Effective mass along ∇z from the ground state's density, in a body-centred tetragonal lattice with space group I4₁cd

In the infinite continuum, H = −∇² + (∇²√ρ)/√ρ has ground state √ρ, where

ρ = 1 + 0.8 C₁ − 0.35 C₂
C₁ = cos x cos y cos 2z
C₂ = sin 2x sin y cos z − sin x sin 2y sin z

The coordinates are the phases of the reciprocal basis vectors, in which ∇² = ∂x² + ∂y² + 0.25∂z². For small k along ∇z the lowest band is φ|k|². Bound φ = m/m*, which is also a mean-field condensate's superfluid fraction at this density.

Bounds are rounded outwards (lower ones down, upper ones up). Percentages come from the printed numbers.

For periodic u, the state √ρ exp(iκ(z + u)) has energy κ²J, where J = ⟨ρ|∇(z + u)|²⟩ is a mean over the cell. The best u is exact to order κ², so φ = min J/0.25. Subdividing the cell proves 0.19 ≤ ρ ≤ 1.81, so φ ≥ 0.19. By Cauchy–Schwarz, any conserved current also gives a lower bound. A uniform one gives φ ≥ 1/⟨1/ρ⟩ ≥ 0.85, and straight streamlines (Leggett) the mean of each line's harmonic mean, φ ≥ 0.86. At fixed z, ρ averages to 1, so no u(z) improves on φ ≤ 1.

Any u has a residual r = ∇·ρ∇(z + u), and correcting it would lower J by exactly ⟨r (−∇·ρ∇)⁻¹ r⟩. Replacing ρ there by its extremes puts the minimum between J − R/0.19 and J − R/1.81, where R = ⟨r (−∇²)⁻¹ r⟩. These 15 waves are needed, with −∇²f = tf:

wave | t | mean square
f₁ = cos x cos y sin 2z | 3 | 1/8
f₂ = sin 2x sin y sin z + sin x sin 2y cos z | 5.25 | 1/4
f₃ = cos x cos y cos 2z | 3 | 1/8
f₄ = sin 4z | 4 | 1/2
f₅ = cos 2x sin 2z − cos 2y sin 2z | 5 | 1/2
f₆ = sin 2x sin y cos z − sin x sin 2y sin z | 5.25 | 1/4
f₇ = sin 2x sin y cos 3z + sin x sin 2y sin 3z | 7.25 | 1/4
f₈ = cos 2x sin 4z + cos 2y sin 4z | 8 | 1/2
f₉ = cos 3x cos y cos 2z + cos x cos 3y cos 2z | 11 | 1/4
f₁₀ = cos 2x cos 2y sin 4z | 12 | 1/8
f₁₁ = sin 3x sin 2y sin z − sin 2x sin 3y cos z | 13.25 | 1/4
f₁₂ = sin 3x sin 2y sin 3z + sin 2x sin 3y cos 3z | 15.25 | 1/4
f₁₃ = cos 4x sin 2z − cos 4y sin 2z | 17 | 1/2
f₁₄ = cos 3x cos 3y cos 2z | 19 | 1/8
f₁₅ = cos 4x cos 2y sin 2z − cos 2x cos 4y sin 2z | 21 | 1/4

∇z·∇C₁ = −0.5 f₁ and ∇z·∇C₂ = −0.25 f₂. So u = 0 has r = −0.4 f₁ + 0.0875 f₂ and R = 0.4²×(1/8)/3 + 0.0875²×(1/4)/5.25 ≈ 0.007031, giving 0.851 ≤ φ ≤ 0.985, which gains nothing from below. Next vary u in f₁ and f₂.

−∇·(C₁∇f₁) = (1/4) f₄ + (1/2) f₈ + (3/4) f₁₀
−∇·(C₂∇f₁) = −(3/16) f₆ + (5/16) f₇ + (11/16) f₁₁ + (13/16) f₁₂
−∇·(C₁∇f₂) = (15/32) f₆ + (19/32) f₇ − (31/32) f₁₁ + (35/32) f₁₂
−∇·(C₂∇f₂) = (3/8) f₃ + (5/16) f₅ − (11/8) f₉ − (17/16) f₁₃ + (19/8) f₁₄ + (21/16) f₁₅

With coefficients c₁ and c₂, J = 0.25 + 0.1 c₁ − 0.04375 c₂ + 0.375 c₁² + 1.3125 c₂². Near its minimum, u = −0.13 f₁ + 0.02 f₂ has J ≈ 0.242988 and
r = −0.01 f₁ − 0.0175 f₂ + 0.002625 f₃ + 0.026 f₄ + 0.0021875 f₅ + 0.00103125 f₆ − 0.02371875 f₇ + 0.052 f₈ − 0.009625 f₉ + 0.078 f₁₀ − 0.01578125 f₁₁ − 0.05446875 f₁₂ − 0.0074375 f₁₃ + 0.016625 f₁₄ + 0.0091875 f₁₅.
Then R ≈ 0.000416 (its largest parts being 41% from f₈, 20% from f₄ and 15% from f₁₀), so 0.9631 ≤ φ ≤ 0.9711. The best u has the symmetry of ∇z·∇ρ, and all such waves up to a cutoff give:

symmetrized waves in u | J/0.25 ≤ | φ ≥ | φ ≤ | width/(1 − φ) | time
9 with t ≤ 5.25 | 0.9716 | 0.9645 | 0.9708 | 21% | 0.7 ms
21 with t ≤ 11.25 | 0.9706 | 0.9673 | 0.9703 | 9.9% | 0.5 ms
48 with t ≤ 19.25 | 0.96993 | 0.96963 | 0.96990 | 0.90% | 0.7 ms
110 with t ≤ 35.25 | 0.969859 | 0.969806 | 0.969853 | 0.16% | 2 ms
245 with t ≤ 59.25 | 0.9698453 | 0.9698415 | 0.9698449 | 0.011% | 3 ms
476 with t ≤ 94 | 0.96984427 | 0.96984390 | 0.96984423 | 0.0011% | 8 ms

So 1.03109341 ≤ m*/m ≤ 1.03109377. Second order in ρ − 1 gives 1 − 0.007031/0.25, which is provably too high, by about 6.7% of 1 − φ. Along ∇x, φ lies in [0.9554, 0.9555], so that direction is heavier.

Changing the modulation gives:

ρ | second order | certified φ
1 + 0.4 C₁ − 0.175 C₂ | 0.9930 | [0.9928, 0.9929]
1 − 0.35 C₂ | 0.9985 | [0.9985, 0.9986]
1 + 0.8 C₁ | 0.9733 | [0.9716, 0.9717]